Josephson array at offset charge 1/5 on the square tube: moment bootstrap

On the infinite square tube (four legs, joined by a ring of rungs at every step), each site has a phase θ and an integer charge n = −i∂/∂θ. A site has 2 leg bonds and 2 rung bonds. With ν = n − 1/5 and θ_ij = θ_i − θ_j,
H = ½ Σ ν_i² − 0.1 Σ_leg cos θ_ij − 0.1 Σ_rung cos θ_ij.
Bound the ground-state energy per site, e.

Bounds and proved ranges are rounded outwards (lower ends down, upper ends up). Gaps come from the rounded bounds.

A first lower bound is an uncertainty relation. Let C + iS = 0.1 Σ_leg exp i(θ − θ_j) + 0.1 Σ_rung exp i(θ − θ_j) around a site, so that C² + S² ≤ 0.16. For A = ν − i(3/4)S, A†A ≥ 0 reads ν² ≥ ¾C − (9/16)S². A site's energy is at least ½ν² − ½C ≥ (9/32)C² − (1/8)C − 0.045, so e ≥ −53/900. Using instead ν² ≥ 0.04 and C ≤ 0.4 gives −0.18.

Trial states give the upper bounds 0.02 from mean-field theory, which has n = 0; 0.01495 from a product of clusters of 4 sites; 0.01649, 0.01280, 0.01035 and 0.00980 from matrix-product states of bond dimension 2, 4, 8 and 12.

The bootstrap works with the moments of a large periodic lattice's ground state, which stays a ground state when averaged over the space group, complex conjugation and the global phase. Let 1 be a neighbour of site 0 across a leg bond and 2 be a neighbour across a rung bond, with a prime for another such neighbour, and average over the choices. Products are Weyl-ordered. Then
e = ½⟨ν²⟩ − 0.1⟨cos(θ₀ − θ₁)⟩ − 0.1⟨cos(θ₀ − θ₂)⟩.
Minimizing this under constraints that the ground state obeys gives a lower bound. For any operators O, the matrix ⟨O†O′⟩ is positive (positivity), and ⟨[H, O]⟩ = 0 (stationarity). As no O can lower the energy, the matrix G(O, O′) = ½⟨O†[H, O′] + O′†[H, O]⟩ is positive too (stability). For example,
⟨[H, ν₀ exp i(θ₀ − θ₁)]⟩ = −0.05 − 0.05⟨cos(θ₁ − θ₁′)⟩ − 0.1⟨cos(θ₁ − θ₂)⟩ − ⟨ν₀ν₁ cos(θ₀ − θ₁)⟩ + ⟨ν₀² cos(θ₀ − θ₁)⟩ + 0.05⟨cos(2θ₀ − 2θ₁)⟩ + 0.05⟨cos(2θ₀ − θ₁ − θ₁′)⟩ + 0.1⟨cos(2θ₀ − θ₁ − θ₂)⟩ = 0
⟨[H, ν₀ exp i(θ₀ − θ₂)]⟩ = −0.05 − 0.1⟨cos(θ₁ − θ₂)⟩ − 0.05⟨cos(θ₂ − θ₂′)⟩ − ⟨ν₀ν₂ cos(θ₀ − θ₂)⟩ + ⟨ν₀² cos(θ₀ − θ₂)⟩ + 0.05⟨cos(2θ₀ − 2θ₂)⟩ + 0.1⟨cos(2θ₀ − θ₁ − θ₂)⟩ + 0.05⟨cos(2θ₀ − θ₂ − θ₂′)⟩ = 0
G(exp(iθ), exp(iθ)) = 1/2 + ⟨ν⟩
G(exp(−iθ), exp(−iθ)) = 1/2 − ⟨ν⟩
G(exp i(θ₀ − θ₁), exp i(θ₀ − θ₁)) = 1

The first rung is positivity for the operators 1, ν₀, and ν_j and exp ±iθ_0j for the 4 neighbours j of site 0. Later rungs add stationarity and stability, which grow with the moments in use, and these groups of operators (not counting any that the first rung has):
phases (28 operators): exp iθ within four steps
far (31 operators): ν and exp iθ_ij on bonds with an end within one step
two-step (26 operators): exp iθ_ik for two-step paths ijk that contain site 0
doubles (44 operators): exp 2iθ_ij on bonds at site 0, and exp ±i(θ_ji + θ_jk) for paths ijk that contain site 0
kicks (52 operators): exp iθ_i times 1, ν_i, ν_j or exp iθ_ij, and adjoints, on the same bonds
currents (16 operators): ν_i exp ±iθ_ij there
integers: ⟨O†N(N − 1)O′⟩ is positive for phase factors O, as N = n₀ or n₀ + n_j is a whole number
Each dual certificate is checked in interval arithmetic. Its residual is controlled by a priori bounds from ⟨ν²⟩ ≤ 0.45, which holds because e is at most the energy of n = 0.

Each row keeps the earlier constraints. Where there was a choice, the first column shows the gap that each candidate would leave, and the best was taken. Gaps to 0.00980 are relative to the best trial state's gain over the state n = 0, which is 0.02 − 0.00980 = 0.01020.
gap if added | added | moments | largest matrix | e ≥ | gap | seconds (other candidates excluded)
– | first rung | 23 | 14 | −0.04228 | 511% | 0.01
phases 511%, far 480%, two-step 383%, doubles 359%, kicks 270%, currents 273%, integers 377%, stationarity 511%, stability 511% | kicks | 85 | 26 | −0.01773 | 270% | 0.04
phases 270%, far 270%, two-step 264%, doubles 270%, currents 270%, integers 98%, stationarity 263%, stability 270% | integers | 139 | 26 | −0.00023 | 98% | 0.07
phases 98%, far 98%, two-step 91%, doubles 97%, currents 90%, stationarity 92%, stability 98% | currents | 142 | 30 | 0.00063 | 90% | 0.08
phases 90%, far 78%, two-step 56%, doubles 74%, stationarity 81%, stability 90% | two-step | 395 | 56 | 0.00406 | 56% | 0.3
phases 56%, far 53%, doubles 43%, stationarity 49%, stability 56% | doubles | 638 | 100 | 0.00542 | 43% | 0.6
phases 43%, far 40%, stationarity 34%, stability 43% | stationarity | 638 | 100 | 0.00631 | 34% | 0.8
phases 34%, far 31%, stability 34% | far | 848 | 131 | 0.00659 | 31% | 1
phases 31%, stability 31% | phases | 901 | 131 | 0.00659 | 31% | 1
– | stability | 1051 | 131 | 0.00659 | 31% | 2
The last rung has 77 stationarity equations. Its gap is 218% without integers, 73% without currents, 52% without two-step, 45% without doubles, 40% without stationarity, 34% without far and still 31% without any one of stability, phases or kicks.

Some optimal moments of the first and last rungs follow. They are uncertified, and quantities at an optimum use their unrounded values. Extremizing a moment on the last rung, with the energy held below the best trial state's, proves a range for it. A dash marks a first-rung moment that isn't in e.
moment | first rung | last rung | proved range
⟨ν⟩ | – | −0.185 | −0.211 to −0.117
⟨ν²⟩ | 0.064 | 0.087 | 0.058 to 0.131
⟨cos(θ₀ − θ₁)⟩ | 0.37 | 0.18 | 0.08 to 0.29
⟨cos(θ₀ − θ₂)⟩ | 0.37 | 0.18 | 0.08 to 0.29
⟨ν₀ν₁⟩ | – | 0.024 | −0.016 to 0.040
⟨cos(2θ₀ − 2θ₁)⟩ | – | −0.0001 | −0.026 to 0.037
The bounds leave open whether the mean charge ⟨n⟩ = ⟨ν⟩ + 1/5 is exactly 0. In all, 0.00659 ≤ e ≤ 0.00980. Fitted to the last rung's moments, the operator A ≈ ν₀ + 0.18 − 0.13i Σ_leg sin θ_0j − 0.13i Σ_rung sin θ_0j + 0.0084i Σ_leg sin 2θ_0j + 0.0089i Σ_rung sin 2θ_0j has ⟨A†A⟩ = 0.0057 before rounding, against 0.087 for its first term alone, so its square is a nearly tight constraint.

With kicks, integers, currents, two-step and doubles added, at other Josephson couplings:
factor | e ≥ | trial state's e | ⟨ν⟩
1/4 | 0.019364 | 0.019377 | −0.20005 to −0.19987
1/2 | 0.01731 | 0.01750 | −0.2007 to −0.1972
2 | −0.068 | −0.042 | −0.25 to 0.17
4 | −0.289 | −0.256 | −0.26 to 0.25